Local energies of the spin-1 Heisenberg ladder with unequal legs, and with a field along z

Each cell n ∈ ℤ has spins aₙ and bₙ of length 1 (ħ = 1), and

H = Σₙ [aₙ·aₙ₊₁ + 0.5 bₙ·bₙ₊₁ + 2 aₙ·bₙ − 0.5 (aᶻₙ + bᶻₙ)].

Bound the ground-state energy per cell, e, by Barta's inequality with Jastrow functions.

Bounds are rounded outwards (lower ones down, upper ones and ⟨H⟩ up), but a fraction's decimal after ≈ is rounded to the nearest. Gaps come from the printed bounds.

Turning a₁, b₂, a₃, b₄, … by π about z leaves no positive off-diagonal element. The ground state is then nonnegative, so for any ψ > 0, e is an average of the local energy Hψ/ψ per cell over configurations, and at least its minimum. For spins of length s and z component m, put ψ = φ Π √binomial(2s, s + m). A step from m to m ± 1 then contributes s ∓ m in place of a square root. A pattern lists the sites in the order a₁, b₁, a₂, … and repeats. In patterns, +, 0 and − are m = 1, 0 and −1.

For φ = 1 the local energy is 2.5 on ++, −2 on +0, −4.5 on +−, −3 on 0+, −7.75 on +0−+, −10.5 on +−−+ and −7.25 on +−−0, and a search of all patterns finds nothing lower than −10.5.

For φ = Πₙ u^((aᶻₙ)² + (bᶻₙ)²), lowering aᶻₙ and raising aᶻₙ₊₁ multiplies φ by u^(−2aᶻₙ + 2aᶻₙ₊₁ + 2); lowering bᶻₙ and raising bᶻₙ₊₁, by u^(−2bᶻₙ + 2bᶻₙ₊₁ + 2); lowering aᶻₙ and raising bᶻₙ, by u^(−2aᶻₙ + 2bᶻₙ + 2) (with the values before the move).

pattern | local energy | at u = 7/5
++ | 2.5 | 2.5000
+0 | −1.5 − 0.5u² | −2.4800
+− | −0.5 − 4u⁻² | −2.5408
0+ | −2 − u² | −3.9600
00 | −3.5u² | −6.8600
+0−+ | −3.75 − 4u⁻² | −5.7908
+−−+ | −3.5 − 7u⁻² | −7.0714

Each piece of the local energy depends on at most three consecutive spins, so a configuration is a path through overlapping words, and the lowest is a cycle. The table shows a few, including the lowest from a search of them all, the pattern +−−+, so e ≥ −99/14 ≈ −7.0714.

For φ = Πₙ u^((aᶻₙ)²) v^(aᶻₙbᶻₙ) w^((bᶻₙ)²) t^(bᶻₙaᶻₙ₊₁), lowering aᶻₙ and raising aᶻₙ₊₁ multiplies φ by u^(−2aᶻₙ + 2aᶻₙ₊₁ + 2) v^(−bᶻₙ + bᶻₙ₊₁) t^(−bᶻₙ₋₁ + bᶻₙ); lowering bᶻₙ and raising bᶻₙ₊₁, by v^(−aᶻₙ + aᶻₙ₊₁) w^(−2bᶻₙ + 2bᶻₙ₊₁ + 2) t^(−aᶻₙ₊₁ + aᶻₙ₊₂); lowering aᶻₙ and raising bᶻₙ, by u^(−2aᶻₙ + 1) v^(aᶻₙ − bᶻₙ − 1) w^(2bᶻₙ + 1) t^(−bᶻₙ₋₁ + aᶻₙ₊₁).

pattern | local energy | at u = 7/6, v = 4/5, w = 6/5, t = 4/3
++ | 2.5 | 2.5000
+0 | 0.5 − 2u⁻¹wt − 0.5w² | −2.9629
+− | −0.5 − 4u⁻¹vw⁻¹t² | −4.5635
0+ | −2uw⁻¹t − u² | −3.9537
00 | −0.5w² − 2uv⁻¹w − u² | −5.5811
++−− | 0.5 − 2u⁻²v⁻²t² − v⁻²w⁻²t² | −5.5106
+−−+ | −3.5 − 2u⁻²v²t⁻² − 4u⁻¹vw⁻¹t⁻² − v²w⁻²t⁻² | −5.5647
+0−+0− | −7/6 − (2/3)(u⁻²vt + u⁻¹w + uw⁻¹) − (4/3)u⁻¹vw⁻¹ − 0.5(v⁻¹t² + v²t⁻¹) − (1/3)vw⁻²t | −5.3829

With words of five spins, the search finds no cycle below the pattern 00, so e ≥ −5023/900 ≈ −5.5811.

A matrix-product state of bond dimension 32 gives e ≤ −4.739. Each row below optimizes one factor for every product of z components of its type, but for the conserved total, whose factor affects only ⟨H⟩ and is tuned for that. Distances count places in the order above. The factors printed above were simplified, so a row of the same type can do better. A gap is the distance to −4.739 as a fraction of |e| ≈ 4.739.

products | factors | e ≥ | gap | some lowest patterns | ⟨H⟩ in ψ | time without ⟨H⟩
one site | 3 | −7.00001 | 48% | 00, +−−+ | −3.150 | 0.01 s
pairs, distance ≤ 1 | 5 | −5.502 | 16% | 00, ++−−, +−−+ | −3.625 | 0.02 s
pairs, distance ≤ 2 | 7 | −5.169 | 9.1% | +−, 00, −+ | −4.447 | 0.06 s
pairs, distance ≤ 3 | 9 | −5.110 | 7.8% | 00, ++−−, +−−+ | −4.469 | 0.4 s
degree ≤ 4, distance ≤ 1 | 11 | −5.421 | 14% | 00, ++−−, +−−+ | −3.853 | 0.06 s
degree ≤ 4, distance ≤ 2 | 27 | −5.023 | 6.0% | +−, 00, −+ | −4.481 | 0.7 s

So local energies and that state give −5.023 ≤ e ≤ −4.739. The lower bound comes from the optimized factors of the row “degree ≤ 4, distance ≤ 2”, by a separate certificate that is not printed. For comparison, locally translation-invariant density matrices on six spins give e ≥ −4.848 (1 s), a gap of 0.109, which is 2.6 times narrower than the 0.284 of local energies. Altogether, with those density matrices, −4.848 ≤ e ≤ −4.739.